Eight quantum particles joined as the complete multipartite graph K(3, 5): bounds from springs

Eight distinguishable particles of mass 1, except that number 8 has mass 2, move in the three-dimensional continuum at zero total momentum. They are bonded along 14, 15, 16, 17, 18, 24, 25, 26, 27, 28, 34, 35, 36, 37, 38, and H = Σpᵢ²/2mᵢ + Σ_bonds v(r), with ħ = 1. Bound the ground-state energy E for v = √r and v = r^(3/2).

Bounds are rounded outwards (lower ones down, upper ones up), and the constants in their formulas in the safe direction. Percentages come from the printed numbers.

If the kinetic energy is at least Σap², with each p conjugate to its bond, then E is at least the sum of the lowest levels e(a) of ap² + v. The naive split divides each particle's 1/2m equally among its bonds. Any springs kr²/2 on the bonds give a split that wastes nothing: if their ground state has ⟨r²⟩ = (3/2)D on a bond, then a = kD²/2 and p = Σₗ⟨rₗ·r⟩pₗ/⟨r²⟩ (optimized Hall–Post). In the tables D, a and e are rounded down in turn, and sums count each bond of a row. For k = 1 the normal modes' z = ω² solve (z − 3)³(z − 5)²(2z² − 19z + 27) = 0, and are 1.74, 3, 3, 3, 5, 5, 7.76, so Σω = ΣD ≈ 13.77.
bonds | naive a | D | a
14, 15, 16, 17, 24, 25, 26, 27, 34, 35, 36, 37 | 1/10 + 1/6 = 4/15 | 0.947863 | 0.449222
18, 28, 38 | 1/10 + 1/12 = 11/60 | 0.799539 | 0.319631

For v = √r, scaling gives e(a) ≥ 1.83339 a^(1/5). The best springs obey k ∝ 1/D^(3/4), solved by iteration (0.07 s) and rounded.
bond | naive e | e at k = 1 | tuned k | D | a | e
14 (×12) | 1.407 | 1.56223 | 0.85 | 1.02210 | 0.44399 | 1.55858
18 (×3) | 1.305 | 1.45943 | 1 | 0.82077 | 0.33683 | 1.47481
Summing over bonds gives E ≥ 20.799 (naive), 23.12505 (k = 1) and 23.12739 (tuned k). Parabolas α + 0.256 kr²/2 that touch v lie above it, so envelope theory gives Σα + (3/2)Σω ≤ 14.689 + 19.332 × √0.256, and E ≤ 24.471. A Gaussian with variances sD has ⟨H⟩ ≤ 4.8330/s + 18.402 s^(1/4), so E ≤ 23.231 at s = 1.04. Write it as exp(−ρ²/4s). Any function of this hyperradius ρ sees at most −0.92058∇² + 8.6740 √ρ in 21 dimensions, the operator that reproduces those terms, so E ≤ 23.212.
Thus 23.12739 ≤ E ≤ 23.212. Relative to the best upper bound, the three splits fall short by 10%, 0.37% and 0.36%, and the envelope misses by 5.4%. Tuning the springs closes 3% of the gap left at k = 1.

For v = r^(3/2), scaling gives e(a) ≥ 2.70809 a^(3/7). The best springs obey k ∝ 1/D^(1/4), solved by iteration (0.08 s) and rounded.
bond | naive e | e at k = 1 | tuned k | D | a | e
14 (×12) | 1.536 | 1.921842 | 0.95 | 0.970761 | 0.447629 | 1.918918
18 (×3) | 1.308 | 1.661000 | 1 | 0.806181 | 0.324963 | 1.672819
Summing over bonds gives E ≥ 22.356 (naive), 28.045104 (k = 1) and 28.045473 (tuned k). Parabolas α + 1.51 kr²/2 that touch v lie above it, so envelope theory gives Σα + (3/2)Σω ≤ 4.166 + 20.228 × √1.51, and E ≤ 29.023. A Gaussian with variances sD has ⟨H⟩ ≤ 5.05696/s + 30.7212 s^(3/4), so E ≤ 28.069 at s = 0.42. Functions of its hyperradius see at most −0.963231∇² + 3.15951 ρ^(3/2) in 21 dimensions, so E ≤ 28.064.
Thus 28.045473 ≤ E ≤ 28.064. Relative to the best upper bound, the three splits fall short by 20%, 0.067% and 0.066%, and the envelope misses by 3.4%. Tuning the springs closes 2% of the gap left at k = 1.